Lower bounds from smaller clusters, for an exciton on a neutral donor with hole mass 12 and electron mass 1 in a plane

Four point charges move in a continuous plane, with H = Σ pᵢ²/2mᵢ + Σᵢ<ⱼ qᵢqⱼ/rᵢⱼ and ħ = 1. Particles 1 to 4 have charges +1, +1, −1, −1 and masses ∞, 12, 1, 1. E is the bottom of the spectrum, with identical particles symmetric in space. Labels such as 13 name groups of particles. Bound E by splitting H.

Bounds are rounded outwards (lower ones down, upper ones up). Gaps, and percentages of them, come from the printed numbers.

If H is split into pieces, E is at least the sum of their ground energies. An attraction −g/r with kinetic energy νk²/2, where the momentum k is conjugate to the separation, has the ground energy −2g²/ν. An isolated pair has ν = 1/mᵢ + 1/mⱼ:
attracting pairs | g | ν | energy alone
13, 14 | 1 | 1 | −2
23, 24 | 1 | 13/12 | −24/13

Drop the repulsions (12, 34) and divide each particle's kinetic energy equally among its attractions. Rounded down, the pairs get ν₁₃ = ν₁₄ = 0.5; ν₂₃ = ν₂₄ = 13/24, so E ≥ −2[2 × 1/0.5 + 2 × 1/(13/24)] ≥ −15.385. Tuning the shares was found to gain under 1%.

Any combination Σcₙpₙ with cⱼ − cᵢ = 1 (and c₁ = 0) is conjugate to the separation of i and j. A semidefinite program picks
k₁₃ = 0.148p₂ + p₃ + 0.064p₄, ν₁₃ = 0.602
k₁₄ = 0.148p₂ + 0.064p₃ + p₄, ν₁₄ = 0.602
k₂₃ = −0.213p₂ + 0.787p₃ − 0.078p₄, ν₂₃ = 0.627
k₂₄ = −0.213p₂ − 0.078p₃ + 0.787p₄, ν₂₄ = 0.627
To three decimals, Σνk² is 0.083p₂² + 0.997p₃² + 0.997p₄², and twice the kinetic energy is 0.083p₂² + p₃² + p₄². Unrounded, the latter minus the former is positive semidefinite. So E ≥ −2[2 × 1/0.602 + 2 × 1/0.627] ≥ −13.025.

A triple can also keep part of a repulsion. Each takes a positive part of the kinetic form, which fixes its three ν (rounded here, with their shares of the isolated values; the rest of each is spent in triples that lack that pair). Its energy is at least inf (hφ)/φ for its Hamiltonian h and any φ > 0 (Barta). Here log φ is a polynomial of 255 terms in compactified distances, and Bernstein expansions verify the infimum. With optimized shares:
134: potential −0.41/r₁₃ − 0.41/r₁₄ + 0.5/r₃₄, with ν₁₃ = 0.2651 (27%), ν₁₄ = 0.2651 (27%), ν₃₄ = 0.3831 (19%). Its pair 13 alone would have −1.268, and the triple is above −1.2911.
234: potential −0.39/r₂₃ − 0.39/r₂₄ + 0.5/r₃₄, with ν₂₃ = 0.2646 (24%), ν₂₄ = 0.2646 (24%), ν₃₄ = 0.1343 (6.7%). Its pair 23 alone would have −1.150, and the triple is above −1.1671.
123 (and likewise 124): potential −0.59/r₁₃ − 0.61/r₂₃ + 0.5/r₁₂, with ν₁₃ = 0.6232 (62%), ν₂₃ = 0.6526 (60%), ν₁₂ = 0.0068 (8.2%). Its pair 23 alone would have −1.140, and the triple is above −1.7180.
So E ≥ −1.2911 − 1.1671 − 2 × 1.7180 ≥ −5.895.

From above, 200 correlated Gaussians give E ≤ −4.641, in ball arithmetic. Relative to that energy:
pieces | E ≥ | gap | seconds
pairs, equal shares | −15.385 | 232% | –
pairs, mixed momenta | −13.025 | 181% | 0.03
triples | −5.895 | 27% | 160
Thus −5.895 ≤ E ≤ −4.641, from the row for triples. Triples close 85% of the gap that pairs leave.

The rest is uncertified. The triples' own trial energies add up to −5.820, so up to about 6.0% of their gap comes from bounding them, and the rest from the splitting. With the repulsions dropped, the best triples would give about −12.2. In the Gaussian state the repulsion is 2.11 (12) and 1.97 (34), or 49% of the pairs' gap of 8.384. Each triple's mean in that state exceeds its bound. The last column is the loss, relative to |E|, of the best splitting without that triple and its copies.
triple | mean | excess, over all copies | loss without it
134 | −0.8304 | 0.4607 | 14%
234 | −0.6651 | 0.5020 | 14%
123 (×2) | −1.5728 | 0.2904 | 79%

The relaxations' optimal ⟨1/r⟩, beside the Gaussian state's:
pairs | coupling | pairs' optimum | triples' optimum | Gaussians
12 | +1 | dropped | 2.0 | 2.11
13, 14 | −1 | 6.64 | 3.7 | 3.44
23, 24 | −1 | 6.38 | 3.6 | 3.23
34 | +1 | dropped | 1.0 | 1.97